Necessary and sufficient conditions for the well 1/(1 + r)⁴ to bind in two dimensions

In the continuum in two dimensions, H = −∇² − g v(r) (ħ = 1, mass ½), with v(r) = 1/(1 + r)⁴. For angular momenta m = 1, 2, 3, 4, 5, 6 and 8, bound the coupling at which the first bound state appears.

Bounds and their coefficients are rounded outwards (lower bounds down, sufficient couplings up). The table of lower bounds and the errors come from the printed numbers.

With t = ln r and λ = m, a sector binds exactly when some w(t), which stands for the radial function, has ∫(w′² + λ²w²) dt < g∫q w² dt, where q = r²v. Hölder's inequality and the sharp Sobolev inequality on the line then require g^p I(p) ≥ C(2λ)^(2p−1), with I(p) = ∫q^p dt and C = p^p Γ(p)²/((p − 1)^(p−1) Γ(2p)) (Glaser–Martin–Grosse–Thirring). p = 1 is Bargmann's condition.

I(1) = ∫ r/(1 + r)⁴ dr = 1/6 ≈ 0.166667, so g ≥ 12λ
I(5/4) = ∫ r^(3/2)/(1 + r)⁵ dr = 3π/128 ≈ 0.0736311, so g ≥ 20.783λ^(6/5)
I(3/2) = ∫ r²/(1 + r)⁶ dr = 1/30 ≈ 0.0333333, so g ≥ 24.656λ^(4/3)
I(2) = ∫ r³/(1 + r)⁸ dr = 1/140 ≈ 0.00714286, so g ≥ 27.325λ^(3/2)
I(3) = ∫ r⁵/(1 + r)¹² dr = 1/2772 ≈ 0.000360750, so g ≥ 27.125λ^(5/3)
I(4) = ∫ r⁷/(1 + r)¹⁶ dr = 1/51480 ≈ 0.0000194250, so g ≥ 25.846λ^(7/4)
I(6) = ∫ r¹¹/(1 + r)²⁴ dr = 1/16224936 ≈ 6.16335×10⁻⁸, so g ≥ 23.739λ^(11/6)
p → ∞ is Hardy's bound. q peaks at r ≈ 1.00, where dq/dr = −2r(r − 1)/(1 + r)⁵ vanishes, and q ≤ 0.0625 gives g ≥ 16λ².

The resulting lower bounds on g are:
m | p = 1 | 5/4 | 3/2 | 2 | 3 | 4 | 6 | ∞
1 | 12.0 | 20.7 | 24.6 | 27.32 | 27.12 | 25.8 | 23.7 | 16.0
2 | 24.0 | 47.7 | 62.1 | 77.2 | 86.11 | 86.935 | 84.5 | 64.0
3 | 36.0 | 77.6 | 106 | 141 | 169.2 | 176.7 | 177.90 | 144
4 | 48.0 | 109 | 156 | 218 | 273 | 292.4 | 301.46 | 256
5 | 60.0 | 143 | 210 | 305 | 396 | 432 | 453.8 | 400
6 | 72.0 | 178 | 268 | 401 | 537 | 594 | 633 | 576
8 | 96.0 | 252 | 394 | 618 | 868 | 983 | 1074 | 1024

Any trial w gives a sufficient coupling, the left side's integral over the right's. Calogero's has a kink at r = R, and the Sobolev optimizers are smooth.
m = 1: min(r/R, R/r) with R = 1 gives 2/0.052961, or 37.8. sech(ln r) gives (8/3)/0.0958703, or 27.82.
m = 2: min(r/R, R/r)² with R = 1 gives 4/0.029610, or 135.1. sech³(2 ln(r)/3) gives (256/35)/0.0840098, or 87.065.
m = 3: min(r/R, R/r)³ with R = 1 gives 6/0.020303, or 296. sech⁵(3 ln(r)/5) gives (1024/77)/0.0743881, or 178.78.
m = 4: min(r/R, R/r)⁴ with R = 1 gives 8/0.015393, or 520. sech⁵(4 ln(r)/5) gives (4096/231)/0.0587377, or 301.88.
m = 5: min(r/R, R/r)⁵ with R = 1 gives 10/0.012379, or 808. sech⁸(5 ln(r)/8) gives (65536/2431)/0.0589321, or 457.45.
m = 6: min(r/R, R/r)⁶ with R = 1 gives 12/0.010346, or 1160. sech⁸(3 ln(r)/4) gives (393216/12155)/0.0502022, or 644.397.
m = 8: min(r/R, R/r)⁸ with R = 1.1 gives 16/0.0077475, or 2066. sech⁸(ln r) gives (524288/12155)/0.0385329, or 1119.4.

A validated node count gives the true thresholds, and relative errors are measured from the middle of its interval. The table has them for the better upper bound and for the best finite p above. Its last columns share out the latter's loss, unless that is negligible, between the two inequalities, in the true state (uncertified).
m | between | upper bound's error | p | its error | Hölder's share | Sobolev's
1 | 27.617 and 27.618 | 0.73% | 2 | 1.1% | 58% | 42%
2 | 87.0090 and 87.0091 | 0.064% | 4 | 0.085% | 59% | 41%
3 | 178.356 and 178.357 | 0.24% | 6 | 0.26% | 54% | 46%
4 | 301.689 and 301.690 | 0.063% | 6 | 0.076% | 53% | 47%
5 | 457.015 and 457.016 | 0.095% | 6 | 0.70% | 53% | 47%
6 | 644.3373 and 644.3374 | 0.0093% | 6 | 1.8% | 53% | 47%
8 | 1114.97 and 1114.98 | 0.40% | 6 | 3.7% | 52% | 48%